An off-centre donor in a flat parabolic wire

The confinement has ω_x = 0.5. In effective atomic units and without spin, H = ½p² + 0.125(x − 0.5)² − 1/r. Enclose E, the lowest level with odd parity under y → −y, in the 2D continuum.

Bounds, including intermediate ones, are rounded outwards (lower ones down, upper ones up). Gaps and percentages come from the printed numbers.

Expanded, H = H₀ − 1/r with H₀ = ½p² + 0.125x² − 0.125x + 0.03125. Its normal modes have Ω = 0.5 along x, and motion along y is free. So its spectrum in the sector starts at E₀ = 0.25.

Dropping the harmonic terms leaves the Coulomb level n = 3/2, so E ≥ −2/9. Giving 0.42p² to the attraction puts its level n = 3/2 at −(2/9)/0.84. Then H₀ − 0.42p² starts at 0.25·√0.16 ≥ 0.1000. Together, E ≥ −0.1646. From above, the trial function r e^(−λr) with n, abs(m) = 3/2, 1 has ⟨H⟩ = 0.5λ² − (2/3)λ + 0.03125 + (5/32)/λ², and λ = 0.99 gives E ≤ 0.0208.

To prove E ≥ ε, show that H − ε has no negative eigenvalue. For a share t of the kinetic energy, write H − ε = [t(p² + λ²)/2 − 1/r] + W. The bracket is diagonal in the Sturmians, which are Coulomb functions with the common exponent λ and ⟨1/r⟩ = 1. Its entries are tλn − 1, with n = radial nodes + |m| + ½, so only the first few are negative. If W ≥ 0, then W ≥ WP(PWP)⁻¹PW for any projector P (Aronszajn), and with P on a few Sturmians that leaves a finite matrix. For one function φ, with w = ⟨s, Wφ⟩ on each Sturmian s, the determinant changes sign, so that one negative eigenvalue is lifted, if ⟨φ, Wφ⟩ + Σw²/(tλn − 1) < 0. Sturmians left out of a table have w = 0.

Take t = 0.42, λ = 1.2 and ε = −0.12. Then H₀ − 0.21p² starts at 0.25·√0.58 ≥ 0.19039. That is at least ε + tλ²/2 = 0.1824, so W ≥ 0. For the single Sturmian φ with n, abs(m) = 3/2, 1,
  Wφ = [1.044/r − 0.56875 + 0.125x² − 0.125x]φ.
The table has each operator's element between s and φ at λ = 1. By scaling, w is their sum with the weights −0.56875/1.2 ≈ −0.47396, 0.125/1.2³ ≈ 0.072338 and −0.125/1.2² ≈ −0.086806, plus 1.044 for s = φ.
s (n, abs(m)) | overlap | x² | x | w | tλn − 1 | w²/(tλn − 1)
3/2, 1 | 3/2 | 15/8 | 0 | 0.4687 | −0.244 | −0.9003
5/2, 1 | −√3/2 | −15√3/8 | 0 | 0.1755 | 0.26 | 0.1185
5/2, 2 | 0 | 0 | 5√3/4 | −0.1879 | 0.26 | 0.1358
7/2, 1 | 0 | 15√6/16 | 0 | 0.1661 | 0.764 | 0.03611
7/2, 2 | 0 | 0 | −√15/4 | 0.08405 | 0.764 | 0.009247
7/2, 3 | 0 | 21√10/16 | 0 | 0.3002 | 0.764 | 0.1180
9/2, 1 | 0 | −3√10/16 | 0 | −0.04289 | 1.268 | 0.0015
9/2, 3 | 0 | −3√70/16 | 0 | −0.1135 | 1.268 | 0.01016
The last column and ⟨φ, Wφ⟩ = 0.4687 add up to −0.0023 < 0. That lifts the bracket's only negative entry, so E ≥ −0.12.

A mixture φ = Σ c·s does better, at t = 0.38, λ = 1.2 and ε = −0.085. Then H₀ − 0.19p² starts at 0.25·√0.62 ≥ 0.19685. That covers ε + tλ²/2 = 0.1886. With ⟨X⟩ for ⟨s, Xφ⟩ at λ = 1.2,
  w = ⟨s, Wφ⟩ = 0.744·n·c − 0.60375⟨1⟩ + 0.125⟨x²⟩ − 0.125⟨x⟩.
s (n, abs(m)) | c | ⟨1⟩ | ⟨x²⟩ | ⟨x⟩ | w | tλn − 1 | w²/(tλn − 1)
3/2, 1 | 10 | 13.9434 | 12.2076 | 1.50352 | 4.0797 | −0.316 | −52.671
5/2, 1 | −2 | −11.38355 | −22.71095 | −2.604167 | 0.63947 | 0.14 | 2.9209
5/2, 2 | 1 | 2.08333 | 7.59549 | 16.9153 | −0.56279 | 0.14 | 2.2624
7/2, 1 | 0 | 2.35702 | 17.2943 | 1.84142 | 0.50856 | 0.596 | 0.43395
7/2, 2 | 0 | −0.931695 | −10.1904 | −9.24643 | 0.44451 | 0.596 | 0.332
7/2, 3 | −1 | −2.9167 | 19.657 | 3.3282 | 1.1981 | 0.596 | 2.4085
9/2, 1 | 0 | 0 | −4.1562 | −0.47545 | −0.46009 | 1.052 | 0.201
9/2, 2 | 0 | 0 | 5.8834 | 0.11158 | 0.72148 | 1.052 | 0.49480
9/2, 3 | 0 | 1.1024 | −2.0360 | −1.2579 | −0.76284 | 1.052 | 0.55316
9/2, 4 | 0 | 0 | 6.6712 | −5.8463 | 1.5647 | 1.052 | 2.3273
11/2, 1 | 0 | 0 | −1.1598 | 0 | −0.14498 | 1.508 | 0.0139
11/2, 2 | 0 | 0 | −1.2839 | 0.56256 | −0.23081 | 1.508 | 0.0353
11/2, 3 | 0 | 0 | −6.1419 | 0 | −0.76774 | 1.508 | 0.39087
11/2, 4 | 0 | 0 | −2.2237 | 1.9488 | −0.52156 | 1.508 | 0.180
11/2, 5 | 0 | 0 | −14.123 | 0 | −1.7654 | 1.508 | 2.0667
13/2, 1 | 0 | 0 | 0.52414 | 0 | 0.065518 | 1.964 | 0.00219
13/2, 3 | 0 | 0 | 1.9890 | 0 | 0.24863 | 1.964 | 0.0315
13/2, 5 | 0 | 0 | 4.2581 | 0 | 0.53226 | 1.964 | 0.144
Here Σ cw = 37.76 and the last column sums to −37.87. Their total is negative, so E ≥ −0.085.

Now P takes all Sturmians with n ≤ N. The upper bound is Rayleigh–Ritz's in the same shells, with its own λ, and both are checked in interval arithmetic.
N | functions | λ | t | lower | upper | gap/binding | seconds, given λ
3/2 | 1 | 1.2 | 0.42 | −0.120 | 0.021 | 0.45 | 0.01
5/2 | 3 | 0.9 | 0.6 | −0.091 | −0.016 | 0.24 | 0.01
7/2 | 6 | 1.2 | 0.38 | −0.078 | −0.048 | 0.096 | 0.01
11/2 | 15 | 1.2 | 0.36 | −0.0667 | −0.0592 | 0.024 | 0.01
15/2 | 28 | 1.5 | 0.248 | −0.06278 | −0.06127 | 0.0048 | 0.02
21/2 | 55 | 1.5 | 0.247 | −0.06192 | −0.061736 | 5.9e-4 | 0.03
29/2 | 105 | 2 | 0.146 | −0.0617893 | −0.0617801 | 3.0e-5 | 0.05
41/2 | 210 | 2 | 0.14 | −0.06178258 | −0.06178237 | 6.7e-7 | 0.07
The binding energy obeys 0.31178237 ≤ E₀ − E ≤ 0.31178258, and relative gaps use its lower end. The earlier lower bounds fall short of the best upper one by 51% (free atom), 33% (shared kinetic energy), 19% (one-function projection) and 7.4% (mixture).

Perturbation theory from −2/9 adds 49/128 at first order, and −0.8829 (|m| = 1), −0.2719 (|m| = 2) and −1.119 (|m| = 3) at second order. Its total, −2.11, is below the best lower bound by 657% of the binding energy.

Keeping only the lowest angular momenta, at N = 29/2 and the same λ, with t searched afresh:
max abs(m) | its weight in ψ at N = 41/2 (uncertified) | lower | upper
1 | 0.9135 | −0.20 | 0.005
2 | 0.0294 | −0.114 | −0.022
3 | 0.0470 | −0.081 | −0.051
4 | 0.0046 | −0.0703 | −0.0561
5 | 0.0041 | −0.0658 | −0.0597

The best Ritz function's moments (uncertified), with the first trial's in brackets, are ⟨1/r⟩ ≈ 0.537 (0.660), ⟨x²⟩ ≈ 0.961 (1.28), ⟨y²⟩ ≈ 6.35 (3.83) and ⟨x⟩ ≈ 0.346 (0).

Other levels, bounded the same way:
sector | level | lower | upper | level − E ≥ | ≤
even in y | 1 | −1.94722 | −1.94718 | −1.88544 | −1.88539

Varying the offset, which leaves E₀ the same:
offset | binding at least | at most
0.05 | 0.32149 | 0.32151
0.3 | 0.31801 | 0.31803
0.5 | 0.31178 | 0.31179
0.65 | 0.30526 | 0.30528